Ground-state bootstrap of a ring of double wells with one diagonal

On the whole of ℝ⁴, with ħ = 1, H = ½(p_x² + p_y² + p_z² + p_w²) + V and
  V = −0.5(x² + y² + z² + w²) + 0.5(x⁴ + y⁴ + z⁴ + w⁴) + 3[(x − w)² + (x − y)² + (x − z)² + (y − z)² + (z − w)²] + 0.5(x + y + z + w).
Bound the ground energy E₀ on both sides.

Bounds, including derived ones, are rounded outwards (lower ones down, upper ones up). Widths, growth factors and percentages come from the printed numbers, and keep two significant digits.

Expanded, V = 0.5x⁴ + 0.5y⁴ + 0.5z⁴ + 0.5w⁴ + 8.5x² − 6xy − 6xz − 6xw + 5.5y² − 6yz + 8.5z² − 6zw + 5.5w² + 0.5x + 0.5y + 0.5z + 0.5w. The ground state is invariant under (y, w) → (w, y) and (x, z) → (z, x). The partial derivatives of V are
  V_x = 2x³ + 17x − 6y − 6z − 6w + 0.5
  V_y = 2y³ − 6x + 11y − 6z + 0.5
  V_z = 2z³ − 6x − 6y + 17z − 6w + 0.5
  V_w = 2w³ − 6x − 6z + 11w + 0.5
Stationarity, ⟨[H, O]⟩ = 0, gives
  O = xp_x: ⟨p_x²⟩ = 2⟨x⁴⟩ + 17⟨x²⟩ − 6⟨xy⟩ − 6⟨xz⟩ − 6⟨xw⟩ + 0.5⟨x⟩
  O = yp_y: ⟨p_y²⟩ = 2⟨y⁴⟩ − 6⟨xy⟩ + 11⟨y²⟩ − 6⟨yz⟩ + 0.5⟨y⟩
  O = p_x: 2⟨x³⟩ + 17⟨x⟩ − 6⟨y⟩ − 6⟨z⟩ − 6⟨w⟩ + 0.5 = 0
  O = p_y: 2⟨y³⟩ − 6⟨x⟩ + 11⟨y⟩ − 6⟨z⟩ + 0.5 = 0
  O = xp_y − yp_x: −2⟨x³y⟩ + 2⟨xy³⟩ − 6⟨x²⟩ − 6⟨xy⟩ − 6⟨xz⟩ + 6⟨y²⟩ + 6⟨yz⟩ + 6⟨yw⟩ + 0.5⟨x⟩ − 0.5⟨y⟩ = 0
  O = xp_w − wp_x: −2⟨x³w⟩ + 2⟨xw³⟩ − 6⟨x²⟩ − 6⟨xz⟩ − 6⟨xw⟩ + 6⟨yw⟩ + 6⟨zw⟩ + 6⟨w²⟩ + 0.5⟨x⟩ − 0.5⟨w⟩ = 0
So E₀ = ⟨ε⟩, with ε = 1.5x⁴ + 1.5y⁴ + 1.5z⁴ + 1.5w⁴ + 17x² − 12xy − 12xz − 12xw + 11y² − 12yz + 17z² − 12zw + 11w² + 0.75x + 0.75y + 0.75z + 0.75w.

Every state has ⟨O†O⟩ ≥ 0, and the ground state also has ⟨O†[H, O]⟩ ≥ 0, as O cannot lower its energy. For O = ∂_x + W, with a polynomial W, these are ⟨P⟩ ≥ 0 and ⟨N⟩ ≥ 0, where
  P = xV_x + W² − W_x, N = ½V_xx − 2WV_x + 0.5|∇W|², and likewise in the other variables.

From above:
  O = ∂_x + 4.4x − 0.1y − 0.2z − 0.1w: N₁ = −17.6x⁴ + 0.4x³y + 0.8x³z + 0.4x³w − 146.6x² + 56.2xy + 59.6xz + 56.2xw − 1.2y² − 3.6yz − 2.4yw − 2.4z² − 3.6zw − 1.2w² − 4.4x + 0.1y + 0.2z + 0.1w + 18.21
  O = ∂_y − 0.1x + 3.7y − 0.1z: N₂ = 0.4xy³ − 14.8y⁴ + 0.4y³z − 1.2x² + 46.6xy − 2.4xz − 78.4y² + 46.6yz − 1.2z² + 0.1x − 3.7y + 0.1z + 12.355
  O = ∂_z − 0.2x − 0.1y + 4.4z − 0.1w: N₃ = 0.8xz³ + 0.4yz³ − 17.6z⁴ + 0.4z³w − 2.4x² − 3.6xy + 59.6xz − 3.6xw − 1.2y² + 56.2yz − 2.4yw − 146.6z² + 56.2zw − 1.2w² + 0.2x + 0.1y − 4.4z + 0.1w + 18.21
  O = ∂_w − 0.1x − 0.1z + 3.7w: N₄ = 0.4xw³ + 0.4zw³ − 14.8w⁴ − 1.2x² − 2.4xz + 46.6xw − 1.2z² + 46.6zw − 78.4w² + 0.1x + 0.1z − 3.7w + 12.355
  −ε − 0.114N₁ − 0.132N₂ − 0.114N₃ − 0.132N₄ + 0.316V_x + 0.314V_y + 0.316V_z + 0.314V_w = 0.5064x⁴ − 0.0456x³y − 0.0912x³z − 0.0456x³w − 0.0528xy³ − 0.0912xz³ − 0.0528xw³ + 0.4536y⁴ − 0.0528y³z − 0.0456yz³ + 0.5064z⁴ − 0.0456z³w − 0.0528zw³ + 0.4536w⁴ + 0.632x³ + 0.628y³ + 0.632z³ + 0.628w³ + 0.3028x² − 0.1476xy − 0.9552xz − 0.1476xw − 0.3776y² − 0.1476yz + 0.5472yw + 0.3028z² − 0.1476zw − 0.3776w² − 0.5896x − 0.6224y − 0.5896z − 0.6224w − 6.7836
This is −8 plus a sum of squares, whose exact Gram matrix has size 15.
Hence E₀ ≤ 8.

Give weight 1 to x, y, z and w and weight 2 to each momentum. Both conditions, for all O up to a total weight, and stationarity, for products of two such O, form a semidefinite program in the moments. Its least and greatest ⟨H⟩ bound E₀, and its duals are checked exactly. The width between the bounds is relative to the zero-point energy, E₀ − min V ≈ 7.98.

constraints | free moments | lower | upper | width | seconds
⟨V⟩ with position moments only | 29 | −2.1096 | none | — | 0.05
weight 2, without ⟨O†[H, O]⟩ ≥ 0 | 26 | 5.781 | none | — | 0.07
weight 2 (19 operators) | 40 | 5.781 | 6.82 | 0.13 | 0.1
weight 3 (55 operators) | 140 | 5.8691 | 5.8761 | 8.8×10⁻⁴ | 2
weight 4 (140 operators) | 332 | 5.870686 | 5.87085 | 2.1×10⁻⁵ | 49

Trial states give E₀ ≤ 6.39 (Hartree product) and E₀ ≤ 5.870710 (15 oscillator states a variable). The bootstrap's upper bound passes the first at weight 3.

With constraints left out at weight 3, each bound's distance from the opposite end of the best interval, [5.870686, 5.870710], grows by the factor in brackets:

restriction | lower | upper
momenta appear in no product | 5.8662 (×2.8) | 6.27 (×74)
no O above weight 2 mixes variables | 5.8646 (×3.8) | 5.958 (×16)
no O above weight 2 mixes three variables | 5.8691 (×1.0) | 5.8762 (×1.0)
⟨O†O⟩ only without momenta | 3.18 (×1700) | 6.08 (×39)
⟨O†O⟩ only to weight 2 | 5.781 (×56) | 6.77 (×170)

The same constraints bound other means. The further columns are uncertified.

mean of | certified at weight 3 | a loose optimum at weight 2, without ⟨O†[H, O]⟩ ≥ 0 | Hartree product state
x | [−0.6344, −0.6295] | −0.60 | −0.71
y | [−0.6321, −0.6272] | −0.60 | −0.70
x² | [0.5636, 0.5665] | 0.54 | 0.61
y² | [0.5778, 0.5807] | 0.55 | 0.63
xy | [0.4644, 0.4673] | 0.44 | 0.50
yw | [0.4453, 0.4483] | 0.42 | 0.49
x⁴ | [0.6044, 0.6082] | 0.55 | 0.61
p_x² | [2.1052, 2.1084] | 2.05 | 2.27

O = y − w + 0.09xy − 0.09xw + 0.1y² + 0.09yz − 0.09zw − 0.1w² + 0.02x²y − 0.02x²w − 0.01xy² + 0.01xw² − 0.01y²z + 0.02yz² − 0.02z²w + 0.01zw² has zero mean, ⟨O[H, O]⟩ ≤ 0.6045 and ⟨O²⟩ ≥ 0.1605, so E₁ − E₀ ≤ 3.767 (diagonalization gives 1.301). A Gaussian with variances 0.11, 0.13, 0.11 and 0.13, centred at (−0.71, −0.7, −0.71, −0.7), gives E₀ ≤ 6.390, above the best upper bound by 6.5% of the zero-point energy. The harmonic approximation min V + ½Σω, with min V ≈ −2.110 and ω ≈ 1.92, 3.96, 5.26, 5.26, gives 6.09, which is provably too high.